Building the Kantorovich potential of five electrons on 9 sites of a square lattice

A finite lattice model has five electrons, at most one per site. The sites are A (0,0), B (0,1), C (0,2), D (1,2), E (2,2), F (3,2), G (2,3), H (3,3), J (2,4):

  A
  B
  C D E F
      G H
      J

The Coulomb pair energy 100/r is rounded to w = 100, 71, 50, 45, 35, 33, 32, 28, 24, 22 at squared distances r² = 1, 2, 4, 5, 8, 9, 10, 13, 18, 20. The mean occupations are ρ = A 0.3, B 0.3, C 0.3, D 0.4, E 0.9, F 0.95, G 0.6, H 0.9, J 0.35. A plan is a mixture of configurations (lists of occupied sites) with these means, and V is the least mean repulsion of any plan. No quantum state with these occupations has less.

The pair energies are
    B   C   D   E   F   G   H   J
A 100  50  45  35  28  28  24  22
B     100  71  45  32  35  28  28
C         100  50  33  45  32  35
D             100  50  71  45  45
E                 100 100  71  50
F                      71 100  45
G                         100 100
H                              71

Given any potential u on the sites, call a configuration's repulsion minus its sum of u its net energy. If c is the lowest of the 126 net energies, averaging gives V ≥ c + Σ u_i ρ_i. Start from the Fermi–Amaldi potential, 4/5 of Σ_{j≠i} w_ij ρ_j, rounded: u = A 134, B 172, C 184, D 241, E 252, F 229, G 275, H 230, J 204. The lowest is ADFGJ, with c = 505 − 134 − 241 − 229 − 275 − 204 = −578, so V ≥ −578 + 1131.15 = 553.15.

If every lowest configuration has at most k electrons in a set S, but ρ(S) > k, raising u on S by δ gains δ(ρ(S) − k), until a fuller configuration ties. Each step scans many sets for an S with a large gain. It lists the configurations that are lowest, then one that ties with them soonest and its present net energy.
1. S = EFGH has ρ = 3.35 but gets 2 from ADFGJ. ADFGH has 3 there, at 562 − 134 − 241 − 229 − 275 − 230 = −547, so δ = 31. Now u = (134, 172, 184, 241, 283, 260, 306, 261, 204), c = −640, V ≥ 595.
2. S = EFH has ρ = 2.75 but gets at most 2 from ADFGH, ADFGJ. BEFHJ has 3 there, at 570 − 172 − 283 − 260 − 261 − 204 = −610, so δ = 30. Now u = (134, 172, 184, 241, 313, 290, 306, 291, 204), c = −700, V ≥ 617.5.
3. S = DE has ρ = 1.3 but gets 1 from ADFGH, BEFHJ. ADEHJ has 2 there, at 508 − 134 − 241 − 313 − 291 − 204 = −675, so δ = 25. Now u = (134, 172, 184, 266, 338, 290, 306, 291, 204), c = −725, V ≥ 625.
4. S = EFG has ρ = 2.45 but gets at most 2 from ADEHJ, ADFGH, BEFHJ. BEFGH has 3 there, at 682 − 172 − 338 − 290 − 306 − 291 = −715, so δ = 10. Now u = (134, 172, 184, 266, 348, 300, 316, 291, 204), c = −745, V ≥ 629.5.
5. S = DEGJ has ρ = 2.25 but gets 2 from ADFGH, BEFGH, BEFHJ. ADEFG has 3 there, at 628 − 134 − 266 − 348 − 300 − 316 = −736, so δ = 9. Now u = (134, 172, 184, 275, 357, 300, 325, 291, 213), c = −763, V ≥ 631.75.
6. S = CDEFH has ρ = 3.45 but gets 3 from ADEFG, ADEGH, ADFGH, BEFGH, BEFHJ. ADEFH has 4 there, at 598 − 134 − 275 − 357 − 300 − 291 = −759, so δ = 4. Now u = (134, 172, 188, 279, 361, 304, 325, 295, 213), c = −775, V ≥ 633.55.
7. S = C has ρ = 0.3 but gets none from ADEFG, ADEFH, ADEGH, ADFGH, BEFGH, BEFHJ, DEFHJ. CEFHJ has 1 there, at 587 − 188 − 361 − 304 − 295 − 213 = −774, so δ = 1. Now u = (134, 172, 189, 279, 361, 304, 325, 295, 213), c = −775, V ≥ 633.85.
8. S = CDEFGH has ρ = 4.05 but gets at most 4 from ADEFG, ADEFH, ADEGH, ADFGH, BEFGH, BEFHJ, CEFHJ, DEFHJ. CEFGH has 5 there, at 702 − 189 − 361 − 304 − 325 − 295 = −772, so δ = 3. Now u = (134, 172, 192, 282, 364, 307, 328, 298, 213), c = −787, V ≥ 634.

The lowest configurations can now be mixed into ρ, and such a plan attains the bound:
probability | configuration | repulsion | sum of u
0.3 | BEFGH | 45 + 32 + 35 + 28 + 100 + 100 + 71 + 71 + 100 + 100 = 682 | 1469
0.25 | CEFHJ | 50 + 33 + 32 + 35 + 100 + 71 + 50 + 100 + 45 + 71 = 587 | 1374
0.1 | ADEFG | 45 + 35 + 28 + 28 + 100 + 50 + 71 + 100 + 100 + 71 = 628 | 1415
0.1 | ADFGH | 45 + 28 + 28 + 24 + 50 + 71 + 45 + 71 + 100 + 100 = 562 | 1349
0.1 | DEFHJ | 100 + 50 + 45 + 45 + 100 + 71 + 50 + 100 + 45 + 71 = 677 | 1464
0.05 | ADEFH | 45 + 35 + 28 + 24 + 100 + 50 + 45 + 100 + 71 + 100 = 598 | 1385
0.05 | ADEGH | 45 + 35 + 28 + 24 + 100 + 71 + 45 + 100 + 71 + 100 = 619 | 1406
0.05 | CEFGH | 50 + 33 + 45 + 32 + 100 + 100 + 71 + 71 + 100 + 100 = 702 | 1489
Hence V = 0.3·682 + 0.25·587 + 0.1·628 + 0.1·562 + 0.1·677 + 0.05·598 + 0.05·619 + 0.05·702 = 634, which is 72.67 below the mean field, Σ_{i<j} w_ij ρ_i ρ_j ≈ 706.67. Relative to that 72.67, the gap was 111% initially, 23% after step 2, 6.2% after step 4, 0.62% after step 6 and 0.21% after step 7.

An error in the potential leaves the bound valid, at this price:
change | a lowest configuration | change in c | change in Σ u_i ρ_i | loss
u_F + 5 | ADEFG | −5 | 4.75 | 0.25
u_F − 5 | ADEGH | 0 | −4.75 | 4.75
u_H + 5 | ADEFH | −5 | 4.5 | 0.5
u_H − 5 | ADEFG | 0 | −4.5 | 4.5
u_D + 5 | ADEFG | −5 | 2 | 3
u_D − 5 | BEFGH | 0 | −2 | 2
u_A + 5 | ADEFG | −5 | 1.5 | 3.5
u_A − 5 | BEFGH | 0 | −1.5 | 1.5